Exactly solvable pieces for the spin-1/2 Heisenberg model on a 2/9-depleted body-centred cubic lattice, J = (1/4, 1/4, 1, 1/3)

Spins 1/2 sit on an infinite body-centred cubic lattice with 2/9 of its sites removed. Its 3D cell has seven sites (A1 to A6, B), and A3(−1,−1,0) is A3 shifted by (−1,−1,0) cells. Each cell's 21 bonds form four symmetry classes:
class 1, J₁ = 1/4: A1–A3(−1,−1,0), A1–A6, A2–A3, A2–A5(0,0,−1), A4–A5(−1,0,0), A4–A6(0,1,1) (making hexagons)
class 2, J₂ = 1/4: A1–B, A2–B, A3–B(0,1,0), A4–B, A5–B, A6–B(0,0,−1) (making six-arm stars)
class 3, J₃ = 1: A1–A5(−1,0,0), A2–A6, A3–A4 (making dimers)
class 4, J₄ = 1/3: A1–A2(−1,0,0), A1–A4(0,−1,0), A2–A4(0,0,−1), A3–A5, A3–A6(0,1,0), A5–A6(1,0,1) (making chains)
H = Σ J Sᵢ·Sⱼ counts each bond once, with ħ = 1. Bound the ground-state energy per site, e.

Decimal bounds are rounded outwards (lower ones down, upper ones up). Gaps and percentages come from the printed numbers.

Let cₖ be the mean of ⟨S·S⟩ over class k. The classes have 6/7, 6/7, 3/7 and 6/7 bonds per site, so e = (3/14)c₁ + (3/14)c₂ + (3/7)c₃ + (2/7)c₄. An operator inequality on a small piece, averaged over its symmetry copies, constrains c₁, c₂, c₃ and c₄ in any state. Minimizing e under such constraints gives a lower bound. A piece's sites are numbered as listed, and a sum of spins shares its letter with its quantum number.

Single bonds allow −3/4 ≤ c₁, c₂, c₃, c₄ ≤ 1/4, so e ≥ −6/7, with the optimum c = (−3/4, −3/4, −3/4, −3/4).

Stars.
(a) On the two-arm star {A1, B, A5(−1,0,0)}, K = S₂+S₃ and T = S₁+K give S₁·K = (1/2)T(T+1) − (1/2)K(K+1) − 3/8, with minimum −1 at (K, T) = (1, 1/2) (next 0 at (0, 1/2), then 1/2 at (1, 3/2)). Its bonds 1–2 (class 2) and 1–3 (class 3) give c₂ + c₃ ≥ −1, which the last optimum's −3/2 violates.
(b) On the three-arm star {A1, A6, A5(−1,0,0), A3(−1,−1,0)}, K = S₂+S₃+S₄ and T = S₁+K give S₁·K = (1/2)T(T+1) − (1/2)K(K+1) − 3/8, with minimum −5/4 at (K, T) = (3/2, 1) (next −3/4 at (1/2, 0), then 1/4 at (1/2, 1)). Its bonds 1–2, 1–4 (class 1) and 1–3 (class 3) give 2c₁ + c₃ ≥ −5/4, which the last optimum's −9/4 violates.
(c) The three-arm star {A1, A2(−1,0,0), A4(0,−1,0), A5(−1,0,0)} has the levels of (b). Its bonds 1–4 (class 3) and 1–2, 1–3 (class 4) give c₃ + 2c₄ ≥ −5/4, which the last optimum's −9/4 violates.
(d) The three-arm star {A1, A6, B, A5(−1,0,0)} has the levels of (b). Its bonds 1–2 (class 1), 1–3 (class 2) and 1–4 (class 3) give c₁ + c₂ + c₃ ≥ −5/4, which the last optimum's −9/4 violates.
By (a), (b), (c) and (d), e = (1/7)(c₂ + c₃) + (1/14)(2c₁ + c₃) + (1/7)(c₃ + 2c₄) + (1/14)(c₁ + c₂ + c₃) ≥ −1/7 − 5/56 − 5/28 − 5/56 = −1/2, now at c = (−1/4, −1/4, −3/4, −1/4).

Complete multipartite pieces.
(e) On the square {A1, A2, A6, B} (opposite corners first), K = S₁+S₂, L = S₃+S₄ and T = K+L give K·L = (1/2)T(T+1) − (1/2)L(L+1) − (1/2)K(K+1), with minimum −2 at (K, L, T) = (1, 1, 0) (next −1 at (1, 1, 1)). Its bonds 1–3 (class 1), 1–4, 2–4 (class 2) and 2–3 (class 3) give c₁ + 2c₂ + c₃ ≥ −2, which the last optimum's −3/2 satisfies.
They gain nothing, as c = (−1/4, −1/4, −3/4, −1/4) still satisfies all 7 inequalities kept for these pieces. The others aren't listed here.

Trial states give upper bounds.
Put A3, A6 and B down and A1, A2, A4 and A5 up, reversing with each step along the first, second or third axis. Then 6 of 6, 6 of 6, 3 of 3 and 6 of 6 bonds are antiparallel, so c = (−1/4, −1/4, −1/4, −1/4) and e ≤ −2/7 < −0.2857.
On each antiparallel bond of class 3, with i up and j down, now apply exp(−2iθ SˣᵢSʸⱼ), and write s = sin θ, u = cos θ. These gates commute, and a partner of spin S shortens a site's mean spin by u^(2S). Summing 2S over a site's partners gives m = 1 (A1, A2, A3, A4, A5, A6) and 0 (B). With g = uᵐ⁻¹, a gated bond's ⟨S·S⟩ is multiplied by gᵢgⱼ + s(gᵢ + gⱼ), and any other's by u^(2S) for each partner that its ends don't share:
  c₁ = −(1/4)u²
  c₂ = −(1/4)u
  c₃ = −1/4 − (1/2)s
  c₄ = −(1/4)u²
At s = 0.67, c ≈ (−0.1378, −0.1856, −0.585, −0.1378) and e ≤ −0.3593.
Or isolate the bonds {A1, A5(−1,0,0)}, {A2, A6} and {A3, A4}, repeated in every cell, and leave the other spin unpolarized. Rotation-averaged ground states make all other bonds vanish. So e ≤ (−3 × 3/4)/7 = −9/28 < −0.3214.

Each row keeps the pieces above it, except in the last column. Gaps run from the exact fractions above to the −0.3593 of the gated state, relative to its magnitude.
pieces added | inequalities kept for these pieces (the strongest for each left side) | e ≥ | gap | e ≥ from these and single bonds
single bonds | 8 | −0.8572 | 139% | −0.8572
stars | 29 | −0.5000 | 39% | −0.5000
complete multipartite pieces | 7 | −0.5000 | 39% | −0.6072
The last column also rests on:
  c₁ + c₃ + 2c₄ ≥ −2, from equal weights on the square {A1, A3(−1,0,0), A2(−1,0,0), A5(−1,0,0)} (opposite corners first)
  c₁ + 2c₂ + c₃ + 2c₄ ≥ −5/2, from equal weights on the complete bipartite graph of 2 + 3 sites {A1, A3(0,−1,0), A6, B, A4(0,−1,0)}
  for complete multipartite pieces, e = (3/14)c₃ + (1/14)(c₁ + 2c₂ + c₃) + (3/28)(c₁ + c₃ + 2c₄) + (1/28)(c₁ + 2c₂ + c₃ + 2c₄) ≥ −9/56 − 1/7 − 3/14 − 5/56 = −17/28
Of the inequalities kept in all rows together, 29 aren't printed above, as no bound in the table needs them.

So −0.5000 ≤ e ≤ −0.3593. The gated state leaves slack 0.2294 in (a), 0.3894 in (b), 0.3894 in (c) and 0.3416 in (d). Multiplied by 1/7, 1/14, 1/7 and 1/14, that is 23%, 20%, 40% and 17% of the gap of 0.1407.

Varying J₁ alone also uses:
  2c₁ + c₂ ≥ −5/4, from equal weights on the three-arm star {A1, A6, B, A3(−1,−1,0)}
  2c₁ + c₄ ≥ −5/4, from equal weights on the three-arm star {A1, A6, A2(−1,0,0), A3(−1,−1,0)}
  2c₁ + c₂ + c₃ ≥ −3/2, from equal weights on the four-arm star {A1, A6, B, A5(−1,0,0), A3(−1,−1,0)}
  2c₁ + c₃ + 2c₄ ≥ −7/4, from equal weights on the five-arm star {A1, A6, A2(−1,0,0), A4(0,−1,0), A5(−1,0,0), A3(−1,−1,0)}
The bound is then a broken line:
J₁ | optimal c | e ≥
0 to 1 | (−1/4, −1/4, −3/4, −1/4) | −25/56 − (3/14)J₁
1 to 2 | (−1/2, −1/4, −1/4, −1/4) | −13/56 − (3/7)J₁